13 repelling beads joined by 18 springs

Classical beads a to m move in a plane. Each of the springs ab, bc, bj, cd, ch, cl, de, di, dl, ef, eg, gh, gm, hi, hl, ij, il, jk has the energy r²/2, and each of the 78 pairs of beads adds −ln r, r being their distance. Springs can cross. Enclose the lowest energy E₀.

Bounds are rounded outwards (lower ones down, upper ones up), the best c down, and energies in other dimensions up. Unless stated otherwise, gaps come from the printed bounds.

For any w > 0, −ln r ≥ m(w) − wr²/2 with m = (1 + ln w)/2, and equality at w = 1/r². Giving each pair a weight w leaves Σ m(w) plus a quadratic form in the positions, with the matrix Ω = L − L(w), where L is the springs' graph Laplacian and L(w) that of the weights. So Ω ⪰ 0 proves E₀ ≥ Σ m(w).

Equal weights. The degrees are 1, 3, 4, 4, 3, 1, 3, 4, 4, 3, 1, 4, 1, and det(λ − L) = λ(λ³ − 9λ² + 18λ − 5)(λ³ − 9λ² + 22λ − 11)²(λ³ − 9λ² + 22λ − 13). Its lowest nonzero root, 0.33034, must cover the eigenvalue 13w of L(w), so w = 0.02541 (rounded down) and E₀ ≥ −104.24.

Paths. There are 18, 26, 22, 8, 4 pairs at graph distances D = 1, 2, 3, 4, 5. Try w = c/D². By Cauchy–Schwarz a pair's r² is at most D times the sum of r² along a shortest path, so it loads each spring there by c/D, shared equally among such paths. The loads, divided by c, are
bc de gh ij: 1 + 5/2 + 6/3 + 4/4 + 2/5 = 6.9
ab ef gm jk: 1 + 2/2 + 5/3 + 2/4 + 2/5 = 4.5667
cd ch di hi: 1 + (8/3)/2 + 3/3 + 2/4 + 1/5 = 4.0333
bj eg: 1 + 4/2 + 3/3 = 4
cl dl hl il: 1 + (4/3)/2 + 1/3 = 2
Loads up to 1 keep Ω ⪰ 0, so c ≈ 0.1449. The unrounded c gives m ≈ −0.46576, −1.15891, −1.56437, −1.85206, −2.07520 and E₀ ≥ −96.05. Testing Ω directly allows c = 0.2014, for −83.22.

Free weights. E is convex in the Gram matrix of the beads, so its minimum in 12 dimensions is easy to find, and its unrounded distances give the best w, here rounded down.
pairs | D | r | w | m | r in 2D
ab ef gm jk | 1 | 2.070 | 0.233 | −0.2284 | 2.07
bc de gh ij | 1 | 2.914 | 0.117 | −0.5728 | 2.92
bj eg | 1 | 1.833 | 0.297 | −0.1070 | 1.81
cd ch di hi | 1 | 1.959 | 0.26 | −0.1735 | 1.72–2.19
cl dl hl il | 1 | 1.100 | 0.826 | 0.4044 | 1.10
ac df hm ik | 2 | 4.824 | 0.0429 | −1.0744 | 4.83
aj bk em fg | 2 | 3.441 | 0.0844 | −0.7361 | 3.42
bd bh ce cg dj ei gi hj | 2 | 4.734 | 0.0446 | −1.0550 | 4.63–4.89
bi cj dg eh | 2 | 3.329 | 0.0902 | −0.7029 | 3.31
bl el gl jl | 2 | 3.858 | 0.0671 | −0.8508 | 3.87
ci dh | 2 | 1.415 | 0.499 | 0.1524 | 1.36
ad ah cf cm dk fi hk im | 3 | 6.680 | 0.0224 | −1.3993 | 6.50–6.91
ai ck dm fh | 3 | 5.395 | 0.0343 | −1.1863 | 5.38
ak fm | 3 | 4.123 | 0.0588 | −0.9168 | 4.09
al fl kl lm | 3 | 5.848 | 0.0292 | −1.2668 | 5.86
be bg ej gj | 3 | 7.607 | 0.0172 | −1.5314 | 7.53–7.75
ae ag bf bm ek fj gk jm | 4 | 9.492 | 0.011 | −1.7549 | 9.33–9.72
af am fk km | 5 | 11.327 | 0.00779 | −1.9275 | 10.99–11.72
Ω has the diagonal 0.435, 1.966, 1.737, 1.737, 1.966, 0.435, 1.966, 1.737, 1.737, 1.966, 0.435, 0.311, 0.435, and exact elimination finds only the positive pivots 0.435, 0.613, 0.670, 1.13, 1.38, 0.06, 0.569, 0.735, 0.210, 0.125, 0.002, 0.002. So E₀ ≥ −74.81. Weights of 14 digits (0.01 s) give −74.714, and with the best of 150 descents in 2D,
−74.714 ≤ E₀ ≤ −74.625.

Relative to the spring energy, which the virial theorem fixes at 39, the gap is 76% with equal weights, 55% with paths, 22% with the best c and 0.23% with free weights. The relaxed optimum spans 3 dimensions (numerically), with Σx² = 179, 11.2, 11.2 along its principal axes. The trial has Σx² = 180, 21.8. Of the gap, from unrounded values, 2.1% is the quadratic form Ω, and the tangents lose 97.9%, led by the rows of cd (67.8%), ad (8.9%) and bd (7.1%). The best energies found in 1D (−42.576) and in 3D (−74.713) obey the same bound.